Which solvable potential comes closest to the Haken exciton potential?

In the continuum in three dimensions, H = −½∇² + V(r) in atomic units, with V(r) = −(1 + 0.25(e^(−2r) + e^(−4r)))/r. With n radial nodes, bound the levels (n = 0, ℓ = 0), (n = 0, ℓ = 1), (n = 1, ℓ = 0) and (n = 0, ℓ = 2) by pointwise comparison with solvable potentials. Errors, in brackets, are relative to the binding energy.

Bounds are rounded outwards (lower ones down, upper ones up). Errors and the gap come from the printed numbers.

Let U be V plus the centrifugal term. If U − W ≥ c everywhere, min–max puts each level above c plus W's level, and U − W ≤ c puts it below. Each c is proved in interval arithmetic, for rounded parameters. Only some of the forms tried are listed. On each side the last is the best, leaving aside any that barely improves on a simpler one. Errors are measured from the middle of the node count's interval.

For n = 0, ℓ = 0, U = −(1 + 0.25(e^(−2r) + e^(−4r)))/r, and a validated node count gives −0.6136 < E < −0.6135.
- The Kratzer form, W = ½[s(s − 1)/r² − b/r], has the level ½[−b²/(2n + 2s)²]. With s = 0.87 and b = 2.05: W = −0.05655/r² − 1.025/r and U − W ≥ 0, tightest at r ≈ 0.33 and ∞. Adding ½[−(2.05/1.74)²] ≈ −0.69403 gives E ≥ −0.695 (13%).
- The Eckart form, W = ½[s(s − 1)α²/sinh²(αr) − bα coth(αr)], has the level ½[−b²/(2n + 2s)² − α²(n + s)²] if b > 2α(n + s)². With α = 0.55, s = 0.96 and b = 2.5: W = −0.005808/sinh²(0.55r) − 0.6875 coth(0.55r) and U − W ≥ 0.3449, tightest at r ≈ 1.4. Adding ½[−(2.5/1.92)² − 0.528²] ≈ −0.9871 gives E ≥ −0.643 (4.8%).
- The oscillator form, W = ½[s(s − 1)/r² + b²r²], has the level ½[b(4n + 2s + 1)]. With s = 1 and b = 0.307: W = 0.0471245r² and U − W ≤ −0.684, tightest at r ≈ 2.2. Adding ½[0.307·3] ≈ 0.4605 gives E ≤ −0.223 (64%).
- Coulomb, with s = 1 and b = 2.31: W = −1.155/r and U − W ≤ 0.1189, tightest at r ≈ 0.87. Adding ½[−(2.31/2)²] ≈ −0.6670 gives E ≤ −0.548 (11%).
- From above, the search found no gain from moving s away from 1 in the Coulomb and oscillator forms.
The gap is 15%. This is how far the two best curves lie from U:
r | 0.23 | 0.54 | 1.1 | 2 | 3.2
probability inside r | 2% | 15% | 49% | 85% | 98%
Eckart, below | 0.013 | 0.039 | 0.004 | 0.015 | 0.073
Coulomb, above | 0.564 | 0.042 | 0.006 | 0.044 | 0.071

For n = 0, ℓ = 1, U = −(1 + 0.25(e^(−2r) + e^(−4r)))/r + 1/r², and a validated node count gives −0.125913 < E < −0.125912.
- Kratzer, with s = 1.94 and b = 1.91: W = 0.9118/r² − 0.955/r and U − W ≥ −0.00577, tightest at r ≈ 3.8. Adding ½[−(1.91/3.88)²] ≈ −0.12116 gives E ≥ −0.1270 (0.86%).
- Oscillator, with s = 2 and b = 0.0622: W = 1/r² + 0.00193442r² and U − W ≤ −0.2354, tightest at r ≈ 6.4. Adding ½[0.0622·5] ≈ 0.1555 gives E ≤ −0.079 (37%).
- Coulomb, with s = 2 and b = 2: W = 1/r² − 1/r and U − W ≤ 0, tightest at r = ∞. Adding ½[−(2/4)²] ≈ −0.125000 gives E ≤ −0.12500 (0.72%).

For n = 1, ℓ = 0, U = −(1 + 0.25(e^(−2r) + e^(−4r)))/r, and a validated node count gives −0.13654 < E < −0.13653.
- Kratzer, with s = 0.82 and b = 1.96: W = −0.0738/r² − 0.98/r and U − W ≥ −0.00136, tightest at r ≈ 7.4. Adding ½[−(1.96/3.64)²] ≈ −0.14497 gives E ≥ −0.1464 (7.2%).
- Eckart, with α = 0.091, s = 0.89 and b = 2.12: W = −0.00040535495/sinh²(0.091r) − 0.09646 coth(0.091r) and U − W ≥ 0.0282, tightest at r ≈ 5.3. Adding ½[−(2.12/3.78)² − 0.17199²] ≈ −0.17206 gives E ≥ −0.1439 (5.4%).
- Coulomb, with s = 1 and b = 2: W = −1/r and U − W ≤ 0, tightest at r = ∞. Adding ½[−(2/4)²] ≈ −0.1250 gives E ≤ −0.125 (8.4%).

For n = 0, ℓ = 2, U = −(1 + 0.25(e^(−2r) + e^(−4r)))/r + 3/r², and a validated node count gives −0.05556262 < E < −0.05556261.
- Kratzer, with s = 2.97 and b = 1.97: W = 2.92545/r² − 0.985/r and U − W ≥ −0.000755, tightest at r ≈ 9.9. Adding ½[−(1.97/5.94)²] ≈ −0.054996 gives E ≥ −0.05576 (0.36%).
- Oscillator, with s = 3 and b = 0.0229: W = 3/r² + 0.000262205r² and U − W ≤ −0.12096, tightest at r ≈ 12. Adding ½[0.0229·7] ≈ 0.08015 gives E ≤ −0.0408 (27%).
- Coulomb, with s = 3 and b = 2: W = 3/r² − 1/r and U − W ≤ 0, tightest at r = ∞. Adding ½[−(2/6)²] ≈ −0.05555556 gives E ≤ −0.0555555 (0.013%).

By these comparisons, the step from (n = 1, ℓ = 0) up to (n = 0, ℓ = 1) is between −0.002 and 0.019, which leaves their order open.